Zero-range trimers of two identical ⁷Li bosons and one ⁶Li atom

Two identical ⁷Li bosons and one ⁶Li atom are at rest in the continuum, with orbital angular momentum L = 0. Units are such that ħ²/2m = 6/7 and 1. The ⁷Li–⁶Li pairs alone have zero-range s-wave forces, which act only while the third particle's wave number q is below Λ = 1. The scattering length is a = −30, −200, −1000, ∞, 5000, 200 or 10. Enclose the trimers' energies E = −B.

Bounds and ranges are rounded outwards (lower ends down, upper ends up), with λ rounded up. Percentage excesses and successive ratios come from the printed bounds.

Counting levels. Below the dimer threshold, the number of levels under −B equals the number of eigenvalues above 1 of the Skorniakov–Ter-Martirosian kernel K(q, q′) on 0 < q < Λ (Birman–Schwinger). With k = ħ²/2m, a pair ij and its spectator l have kinetic energy κp² + νq², where κ = kᵢ + kⱼ and ν = kₗ + kᵢkⱼ/κ, and d(q) is the pair's inverse scattering amplitude. Passing a particle k from a pair κ to a pair κ′ contributes w/(π sin φ) times the Legendre function Q₀(z) = artanh(1/z), where sin φ = k/√(κκ′) and w counts the exchanges:
⁷Li–⁶Li has κ = 13/7 and ν = 120/91, so d(q) = √((120/169)q² + (7/13)B) − 1/a;
w = 1 and sin φ ≈ 0.5385 give K ≈ 0.5911 Q₀[((13/7)q² + (13/7)q′² + B)/(2qq′)]/√(d(q) d(q′)).
These decimals are rounded, and everything is calculated from the unrounded κ, ν and sin φ.

Scale invariance. At B = 1/a = 0 and without the cut-off, K multiplies q^(is − 1/2) by 2w sinh(φs)/[s sin 2φ cosh(πs/2)]. At s = 0 and φ ≈ 0.56861 this becomes 2wφ/sin 2φ, which is at most λ = 1.254. It falls to 1 at s₀ ∈ [0.45563, 0.45564], so when every a is infinite there is an Efimov tower, with energy ratios tending to exp(2π/s₀) ≈ 9.7×10⁵. Since Q₀ is positive and falls as B grows, Schur's test rules out levels below −B if d(q) ≥ λq√(ν/κ) for all q < Λ. Take a = 200, where the threshold is at B ≈ 4.643×10⁻⁵. The worst q is Λ, so B ≤ κ(λΛ√(ν/κ) + 1/a)² − νΛ² ≤ 0.775.

Sharper tests. A trace of K² or K⁴ below 1 also excludes levels. For two-sided bounds, K is interpolated at n Gauss points on each of about 10 panels (more at shallower depths). Analyticity bounds the error in the Hilbert–Schmidt norm by a δ ∝ 3⁻ⁿ, and no eigenvalue moves by more. For the lowest level:
test | B ≥ | B ≤ | its excess over the best lower bound | time
Schur's test | – | 0.775 | 2.4×10⁵% | <0.01 s
tr K² < 1 | – | 0.00111 | 251% | 0.05 s
tr K⁴ < 1 | – | 0.000383 | 21% | 0.07 s
n = 7, δ ≈ 0.13 | 5.7×10⁻⁵ | 0.0028 | 785% | 0.08 s
n = 10, δ ≈ 0.0049 | 0.00029 | 0.00035 | 11% | 0.07 s
n = 14, δ ≈ 6.0×10⁻⁵ | 0.0003161 | 0.0003168 | 0.10% | 0.1 s
n = 19, δ ≈ 2.5×10⁻⁷ | 0.000316469 | 0.000316474 | 0.0016% | 0.1 s
At that level K's largest eigenvalues in size are about 1.000, 0.514, 0.229, 0.101 and 0.045; all but the 1 are slack in the traces. As the depth below threshold shrinks, the three highest eigenvalues rise (uncertified; the trace runs over all, unrounded):
depth | first | second | third | tr K²
0.03 | 0.6020 | 0.1472 | 0.0350 | 0.3853
0.003 | 0.8210 | 0.3166 | 0.1110 | 0.7884
0.0003 | 0.9922 | 0.5047 | 0.2234 | 1.301
3×10⁻⁵ | 1.198 | 0.7101 | 0.3582 | 2.108
3×10⁻⁶ | 1.508 | 0.8597 | 0.4579 | 3.294
3×10⁻⁸ | 1.867 | 0.9355 | 0.5142 | 4.717

The spectrum, with n = 19 (14 for the last column) and up to five levels. Depths are measured from the threshold.
a | threshold B | depths of the levels | any other is shallower than
−30 | 0 | none found | 1×10⁻¹¹
−200 | 0 | none found | 1×10⁻¹¹
−1000 | 0 | [8.979×10⁻⁶, 8.981×10⁻⁶] | 1×10⁻¹¹
∞ | 0 | [3.7814×10⁻⁵, 3.7817×10⁻⁵]; [3.8793×10⁻¹¹, 3.8801×10⁻¹¹] | 1×10⁻¹¹
5000 | 7.429×10⁻⁸ | [4.484×10⁻⁵, 4.485×10⁻⁵]; [2.363×10⁻⁸, 2.364×10⁻⁸] | 1×10⁻¹¹
200 | 4.643×10⁻⁵ | [0.0002700, 0.0002701] | 5×10⁻⁹
10 | 0.01857 | [0.01001, 0.01002] | 2×10⁻⁶
At a = ∞ successive ratios lie in [9.745×10⁵, 9.749×10⁵], against the limit of about 9.7×10⁵. At a = −1000 the trimer is Borromean, as no pair binds.